Pair creation of bosons on a graph of five sites and five bonds

The a are boson annihilation operators. Enclose the lowest eigenvalue E₀ of
  (a) H = 9a₁†a₁ + 7a₂†a₂ + 9a₃†a₃ + 7a₄†a₄ + 7a₅†a₅ + (2a₁a₂ + 2a₂a₃ + a₂a₄ + a₂a₅ + 2a₄a₅ + h.c.)
  (b) H = 10a₁†a₁ + 7a₂†a₂ + 10a₃†a₃ + 7a₄†a₄ + 7a₅†a₅ + (a₁a₂ + a₂a₃ + 2a₂a₄ + 2a₂a₅ + 2a₄a₅ + h.c.)
  (c) H = 11a₁†a₁ + 9a₂†a₂ + 11a₃†a₃ + 11a₄†a₄ + 11a₅†a₅ + (3a₁a₂ + 3a₂a₃ + 2a₂a₄ + 2a₂a₅ + a₄a₅ + h.c.)

Bounds are rounded outwards (lower ones down, upper ones up). Percentages come from the rounded numbers as printed.

(a) Write |A|² for A†A, and share each pair term between the squares of its two sites:
  |8a₁ + a₂†|² = 1 + 64a₁†a₁ + a₂†a₂ + (8a₁a₂ + h.c.)
  |2a₁† + 12a₂ + 2a₃† + a₄† + a₅†|² = 10 + 4a₁†a₁ + 144a₂†a₂ + 4a₃†a₃ + a₄†a₄ + a₅†a₅ + (24a₁a₂ + 4a₃†a₁ + 2a₄†a₁ + 2a₅†a₁ + 24a₂a₃ + 12a₂a₄ + 12a₂a₅ + 2a₄†a₃ + 2a₅†a₃ + a₅†a₄ + h.c.)
  |a₂† + 8a₃|² = 1 + a₂†a₂ + 64a₃†a₃ + (8a₂a₃ + h.c.)
  |a₂† + 12a₄ + 2a₅†|² = 5 + a₂†a₂ + 144a₄†a₄ + 4a₅†a₅ + (12a₂a₄ + 2a₅†a₂ + 24a₄a₅ + h.c.)
  |a₂† + 2a₄† + 12a₅|² = 5 + a₂†a₂ + 4a₄†a₄ + 144a₅†a₅ + (2a₄†a₂ + 12a₂a₅ + 24a₄a₅ + h.c.)
Subtracting these from H with weights 1/8, 1/24, 1/8, 1/24, 1/24 leaves R, where
  24R = −26 + 20a₁†a₁ + 16a₂†a₂ + 20a₃†a₃ + 19a₄†a₄ + 19a₅†a₅ − (4a₃†a₁ + 2a₄†a₁ + 2a₅†a₁ + 2a₄†a₂ + 2a₅†a₂ + 2a₄†a₃ + 2a₅†a₃ + a₅†a₄ + h.c.).
Its quadratic part is diagonally dominant, hence nonnegative, so E₀ ≥ −13/12 ≥ −1.0834.

For an upper bound, take (16 − 2a₁†a₂† − 2a₂†a₃† − a₂†a₄† − a₂†a₅† − 2a₄†a₅†)|0⟩. With amplitudes v₀ and vᵢⱼ, pair couplings g and frequencies ω, the energy is 2v₀Σ gᵢⱼvᵢⱼ + Σ (ωᵢ + ωⱼ)vᵢⱼ² over the squared norm. So ⟨H⟩ = [32·(−14) + 16·4 + 16·4 + 14 + 14 + 14·4]/270 = −118/135 ≤ −0.8740.

Hence −1.0834 ≤ E₀ ≤ −0.8740, a gap of 24% of the trial energy's depth below the vacuum (at 0). Numerically (uncertified) E₀ ≈ −0.9711, so the lower bound has 54% of the slack.

(b) Take
  |18a₁ + a₂†|² = 1 + 324a₁†a₁ + a₂†a₂ + (18a₁a₂ + h.c.)
  |a₁† + 12a₂ + a₃† + 2a₄† + 2a₅†|² = 10 + a₁†a₁ + 144a₂†a₂ + a₃†a₃ + 4a₄†a₄ + 4a₅†a₅ + (12a₁a₂ + a₃†a₁ + 2a₄†a₁ + 2a₅†a₁ + 12a₂a₃ + 24a₂a₄ + 24a₂a₅ + 2a₄†a₃ + 2a₅†a₃ + 4a₅†a₄ + h.c.)
  |a₂† + 18a₃|² = 1 + a₂†a₂ + 324a₃†a₃ + (18a₂a₃ + h.c.)
  |a₂† + 6a₄ + a₅†|² = 2 + a₂†a₂ + 36a₄†a₄ + a₅†a₅ + (6a₂a₄ + a₅†a₂ + 6a₄a₅ + h.c.)
  |a₂† + a₄† + 6a₅|² = 2 + a₂†a₂ + a₄†a₄ + 36a₅†a₅ + (a₄†a₂ + 6a₂a₅ + 6a₄a₅ + h.c.)
Subtracting these from H with weights 1/36, 1/24, 1/36, 1/6, 1/6 leaves R, where
  72R = −82 + 69a₁†a₁ + 44a₂†a₂ + 69a₃†a₃ + 48a₄†a₄ + 48a₅†a₅ − (3a₃†a₁ + 6a₄†a₁ + 6a₅†a₁ + 12a₄†a₂ + 12a₅†a₂ + 6a₄†a₃ + 6a₅†a₃ + 12a₅†a₄ + h.c.).
Its quadratic part is diagonally dominant, hence nonnegative, so E₀ ≥ −41/36 ≥ −1.1389.

For an upper bound, take (15 − a₁†a₂† − a₂†a₃† − 2a₂†a₄† − 2a₂†a₅† − 2a₄†a₅†)|0⟩. So ⟨H⟩ = [30·(−14) + 17 + 17 + 14·4 + 14·4 + 14·4]/239 = −218/239 ≤ −0.9121.

Hence −1.1389 ≤ E₀ ≤ −0.9121, a gap of 25% of the trial energy's depth below the vacuum (at 0). Numerically E₀ ≈ −1.0491, so the upper bound has 60% of the slack.

(c) Take
  |20a₁ + 3a₂†|² = 9 + 400a₁†a₁ + 9a₂†a₂ + (60a₁a₂ + h.c.)
  |3a₁† + 16a₂ + 3a₃† + 2a₄† + 2a₅†|² = 26 + 9a₁†a₁ + 256a₂†a₂ + 9a₃†a₃ + 4a₄†a₄ + 4a₅†a₅ + (48a₁a₂ + 9a₃†a₁ + 6a₄†a₁ + 6a₅†a₁ + 48a₂a₃ + 32a₂a₄ + 32a₂a₅ + 6a₄†a₃ + 6a₅†a₃ + 4a₅†a₄ + h.c.)
  |3a₂† + 20a₃|² = 9 + 9a₂†a₂ + 400a₃†a₃ + (60a₂a₃ + h.c.)
  |2a₂† + 20a₄ + a₅†|² = 5 + 4a₂†a₂ + 400a₄†a₄ + a₅†a₅ + (40a₂a₄ + 2a₅†a₂ + 20a₄a₅ + h.c.)
  |2a₂† + a₄† + 20a₅|² = 5 + 4a₂†a₂ + a₄†a₄ + 400a₅†a₅ + (2a₄†a₂ + 40a₂a₅ + 20a₄a₅ + h.c.)
Subtracting these from H with weights 1/40, 1/32, 1/40, 1/40, 1/40 leaves R, where
  160R = −242 + 115a₁†a₁ + 56a₂†a₂ + 115a₃†a₃ + 136a₄†a₄ + 136a₅†a₅ − (45a₃†a₁ + 30a₄†a₁ + 30a₅†a₁ + 8a₄†a₂ + 8a₅†a₂ + 30a₄†a₃ + 30a₅†a₃ + 20a₅†a₄ + h.c.).
Its quadratic part is diagonally dominant, hence nonnegative, so E₀ ≥ −1.5125.

For an upper bound, take (14 − 2a₁†a₂† − 2a₂†a₃† − a₂†a₄† − a₂†a₅† − a₄†a₅†)|0⟩. So ⟨H⟩ = [28·(−17) + 20·4 + 20·4 + 20 + 20 + 22]/207 = −254/207 ≤ −1.2270.

Hence −1.5125 ≤ E₀ ≤ −1.2270, a gap of 23% of the trial energy's depth below the vacuum (at 0). Numerically E₀ ≈ −1.4455, so the upper bound has 77% of the slack.